The ground-state spin of Fe₁₂ as a polyhedron of 8 triangles and 6 quadrilaterals

All 12 sites are Fe³⁺ (s = 5/2). H = Σ J Sᵢ·Sⱼ over 24 bonds (model values, cm⁻¹):
J = 20 on the path 1–2–…–12, 1–6, 1–9, 2–10, 3–6, 3–10, 3–11, 4–11, 5–7, 6–9, 7–9, 7–11, 8–12, 10–12
Without diagonalizing, which total spin from 0 to 30 has the least energy E(S)? M is the total Sᶻ.

Bounds, including those in the coupled state's steps, are rounded outwards (lower ones down, upper ones up). Differences and the percentage come from the printed bounds.

Lieb–Mattis fails on the loop 1–6–9–1, with its 3 antiferromagnetic bonds. A best collinear state turns 2, 4, 6, 7, 8, 10 down and frustrates 1–9, 2–10, 3–11, 6–7, 7–8, 11–12, for an energy −3000 + 2×750 = −1500 and |M| = 0.

S(A) sums the spins on the sites A, and a ⊗ b → c gives the sizes of two spins and of their sum. In a coupled state Sᵢ acts as gᵢS(A) (projection theorem), with g = 1 at first. Joining A to B adds the energy K times the product S(A)·S(B), where K = Σ J gᵢgⱼ over the bonds between them:
  Align S(1,3) to 5: g = 1/2.
  Align S(4,6) to 5: g = 1/2.
  Align S(8,10) to 5: g = 1/2.
  Align S(9,11) to 5: g = 1/2.
  S(4,6) with S₅, 5 ⊗ 5/2 → 5/2: product (8.75 − 30 − 8.75)/2 = −15, K = 2×20×(1/2) = 20, energy −300; g scales by (30 − 15)/8.75 = 12/7 and −5/7.
  S₇ with S(9,11), 5/2 ⊗ 5 → 5/2: product (8.75 − 8.75 − 30)/2 = −15, K = 2×20×(1/2) = 20, energy −300; g scales by (8.75 − 15)/8.75 = −5/7 and 12/7.
  S(8,10) with S₁₂, 5 ⊗ 5/2 → 5/2: product (8.75 − 30 − 8.75)/2 = −15, K = 2×20×(1/2) = 20, energy −300; g scales by (30 − 15)/8.75 = 12/7 and −5/7.
  S₂ with S(7,9,11), 5/2 ⊗ 5/2 → 5: product (30 − 8.75 − 8.75)/2 = 6.25, K = 0, energy 0; g scales by 1/2 and 1/2.
  S(1,3) with S(4,5,6), 5 ⊗ 5/2 → 5/2: product (8.75 − 30 − 8.75)/2 = −15, K = 3×20×(1/2)×(6/7) = 180/7, energy −2700/7; g scales by (30 − 15)/8.75 = 12/7 and −5/7.
  S(1,3,4,5,6) with S(8,10,12), 5/2 ⊗ 5/2 → 5: product (30 − 8.75 − 8.75)/2 = 6.25, K = 20×(6/7)×(6/7) = 720/49, energy 4500/49; g scales by 1/2 and 1/2.
  S(1,3,4,5,6,8,10,12) with S(2,7,9,11), 5 ⊗ 5 → 0: product (0 − 30 − 30)/2 = −30, K = 3×20×(3/7)×(1/2) + 5×20×(3/7)×(3/7) + 2×20×(−15/49)×(3/7) + 20×(−5/14)×(25/98) + 20×(−5/14)×(−15/49) + 2×20×(−5/14)×(3/7) = 6935/343, energy < −606.55.
So min E ≤ −3×300 − 2700/7 + 4500/49 − 606.55 < −1800.4, with S = 0. A matrix-product state certifies E(0) ≤ −2132.3. Any sector with a lower bound above that is out.

Split H − 100M into solvable pieces, whose minima add up to a lower bound. M′ is a piece's own M:
  20 S₁·S₂ − 60M′ is least at 5/2 ⊗ 5/2 → 2: 20×(−5.75) − 60×2 = −235; likewise S₄·S₅ and S₈·S₁₂
  20 S₃·S₆ − 20M′ is least at 5/2 ⊗ 5/2 → 0: 20×(−8.75) − 20×0 = −175; likewise S₇·S₁₁ and S₉·S₁₀
  10 S(1,6,9)² − 40M′ is least at spin 3/2: 10×3.75 − 40×(3/2) = −22.5; likewise S(2,3,10)², S(3,4,11)², S(5,6,7)², S(7,8,9)² and S(10,11,12)²
The pieces' fields total 60 + 40 = 100 on 1, 2, 4, 5, 8, 12; 2×40 + 20 = 100 on 3, 6, 7, 9, 10, 11. Subtract the squares' s(s+1) terms, 1575. The sum is −3×235 − 3×175 − 6×22.5 − 1575 = −2940, so at M = S, E(S) ≥ −2940 + 100S. That reaches −2132.3 at S ≈ 8.08, and excludes S ≥ 9.

A moment bound minimizes ⟨H⟩ requiring only ⟨O†O⟩ ≥ 0 for spin polynomials O of a given degree (at degree 3, scalars and vectors on connected sites), and that S² acts as S(S+1) in the moments used. Optimality adds two facts about a sector's lowest state: ⟨[H, Sᵢ·Sⱼ×Sₖ]⟩ = 0, and ⟨[O, [H, O]]⟩ ≥ 0 for O = Σ c Sᵢ·Sⱼ. Certified bounds on E(S) (costs are for S = 0), with a dash where one wasn't run:
S | multiplets | degree 1 (10 moments, <0.1 s) ≥ | degree 2 (232, 0.1 s) ≥ | + optimality (232, 0.2 s) ≥ | + degree 3 (1761, 6 s) ≥ | trial ≤
0 | 1,949,156 | −2625.1 | −2199.4 | −2185.8 | −2152.8 | −2132.3
1 | 5,696,691 | −2615.7 | −2189.5 | −2175.9 | −2143.4 | −2119.1
2 | 9,010,561 | −2597.0 | −2169.3 | −2155.8 | −2123.9 | –
3 | 1.2×10⁷ | −2569.0 | −2139.0 | −2125.5 | – | –
4 | 1.3×10⁷ | −2531.5 | −2098.8 | – | – | –
5 | 1.4×10⁷ | −2484.6 | −2048.7 | – | – | –
6 | 1.5×10⁷ | −2428.2 | −1988.6 | – | – | –
7 | 1.4×10⁷ | −2362.2 | −1918.5 | – | – | –
8 | 1.3×10⁷ | −2286.5 | −1838.1 | – | – | –
The spins not listed are already excluded.

Degree 1 removes none; degree 2 removes S = 4 to 8; optimality removes S = 3; degree 3 removes S = 2. E(0) is enclosed to 20.5 cm⁻¹ (0.96% of 2132.3). The bounds don't decide between S = 0 and 1. The trial energy for S = 1 is 13.2 cm⁻¹ above that for 0, and E(1) is enclosed to 24.3.

Uncertified, symmetrized ⟨Sᵢ·Sⱼ⟩ at S = 0 in the last relaxation (trial state in brackets), for one bond of each symmetry class: −7.61 (−7.40) on 1–2, −3.91 (−3.75) on 1–6, −7.07 (−6.73) on 3–6, −2.77 (−3.20) on 3–10.